Three different atoms in a one-dimensional trap

Atoms A, B and C of masses 1, 1 and 3 move on a continuous line, each in a harmonic trap with ħ = ω = 1. Pairs repel by gδ(x − x′), with g(AB) = 0, g(AC) = 10 and g(BC) = 3. E is the third level of even parity of the internal motion, without the centre of mass's ½.

Bounds are rounded outwards (lower ones down, upper ones up). Gaps come from the printed numbers.

In mass-scaled coordinates this is a plane oscillator, where a pair of reduced mass μ makes a δ line of strength γ = g√μ: 10√(3/4) = 8.6603 for AC and 3√(3/4) = 2.5981 for BC. Each ordering fills a wedge of angle φ, with cos²φ = (1/2) × (3/4)/1² = 3/8 (52.24°) for BAC, cos²φ = (1/2) × (3/4)/1² = 3/8 (52.24°) for ABC and cos²φ = (3/4) × (3/4)/3² = 1/16 (75.52°) for ACB. Free levels are 1, 3, 3, 3, 5, 5, 5, 5, …, and hard cores on all three pairs give 1 + 180°/52.24° in ABC, so 3 ≤ E ≤ 4.446.

In the free states with (2, 0), (1, 1) and (0, 2) quanta along and across AB, √π V = 8.6603 × [[43/128, 0.0428, 45/128], [0.0428, 45/64, 0.2995], [45/128, 0.2995, 59/128]] + 2.5981 × [[43/128, −0.0428, 45/128], [−0.0428, 45/64, −0.2995], [45/128, −0.2995, 59/128]] ≈ [[3.782, 0.259, 3.958], [0.259, 7.916, 1.816], [3.958, 1.816, 5.189]], with eigenvalues 0.337, 6.712 and 9.838, so first order estimates 3 + 6.712/√π = 6.787, beyond even the hard-core value.

Weinstein weakens each line by letting it act on only n Hermite modes. With G their free resolvent, each negative eigenvalue of 1/γ + G(ε) is a level lifted above ε. Take ε = 3.4 and the mode exp(−x²/2), which leaves 2.9 for the motion across. On one line G = Γ(−1.2)/2Γ(−0.7) = −0.56754. Between lines √π G = Σⱼ C(2j, j) 4⁻ʲ cos²ʲφ/(2j + 1 − ε):
AC and BC: −1/2.4 − (1/32)/0.4 + (3/2048)/1.6 + 7.63×10⁻⁵/3.6 + 4.17×10⁻⁶/5.6 + …, so the whole series gives G = −0.27863.
On AC and BC, 1/γ + G = [[0.11547 − 0.56754, −0.27863], [−0.27863, 0.38490 − 0.56754]], with eigenvalues −0.627 and −0.0079. Of four free levels under 3.4, two can stay, so E ≥ 3.4. At 3.45, [[−0.363, −0.269], [−0.269, −0.094]] lifts one of four, too few.

Rayleigh–Ritz with polynomials in each wedge's polar coordinates gives upper bounds. Gaps are relative to the shift from 3, about 1.17.
n | trial functions | lower | upper | gap | time
1 | hard cores | 3.40 | 4.45 | 90% | 60 ms
2 | 19 | 4.15 | 4.31 | 14% | 60 ms
4 | 61 | 4.16585 | 4.16613 | 0.024% | 70 ms
8 | 127 | 4.166046 | 4.166093 | 0.0040% | 90 ms
16 | 271 | 4.166079 | 4.166093 | 0.0012% | 0.15 s
32 | 433 | 4.1660885 | 4.1660927 | 0.00036% | 0.21 s
So 4.1660885 ≤ E ≤ 4.1660927. Eight modes give 3.515 without AC (whose trial ⟨V⟩ is 0.093) and 3.815 without BC (whose trial ⟨V⟩ is 0.154).

The same methods enclose the other low levels of this symmetry.
level | free | bounds (lower at n = 8) | all cores hard
lowest | 1 | [2.4430, 2.4444] | 1 + 180°/75.52° ≈ 3.383 in ACB
second | 3 | [3.16199, 3.16211] | 1 + 180°/52.24° ≈ 4.446 in BAC
fourth | 3 | [4.3668, 4.3707] | 3 + 180°/75.52° ≈ 5.383 in ACB
fifth | 5 | [5.13762, 5.13792] | 1 + 360°/75.52° ≈ 5.767 in ACB
sixth | 5 | [5.398433, 5.398449] | 3 + 180°/52.24° ≈ 6.446 in BAC

Scaling all couplings:
g(AC), g(BC) | lower at n = 16 | upper
1, 0.3 | 3.342117 | 3.342136
5, 1.5 | 3.9594299 | 3.9594320
20, 6 | 4.2999190 | 4.2999263
100, 30 | 4.4167323 | 4.4167330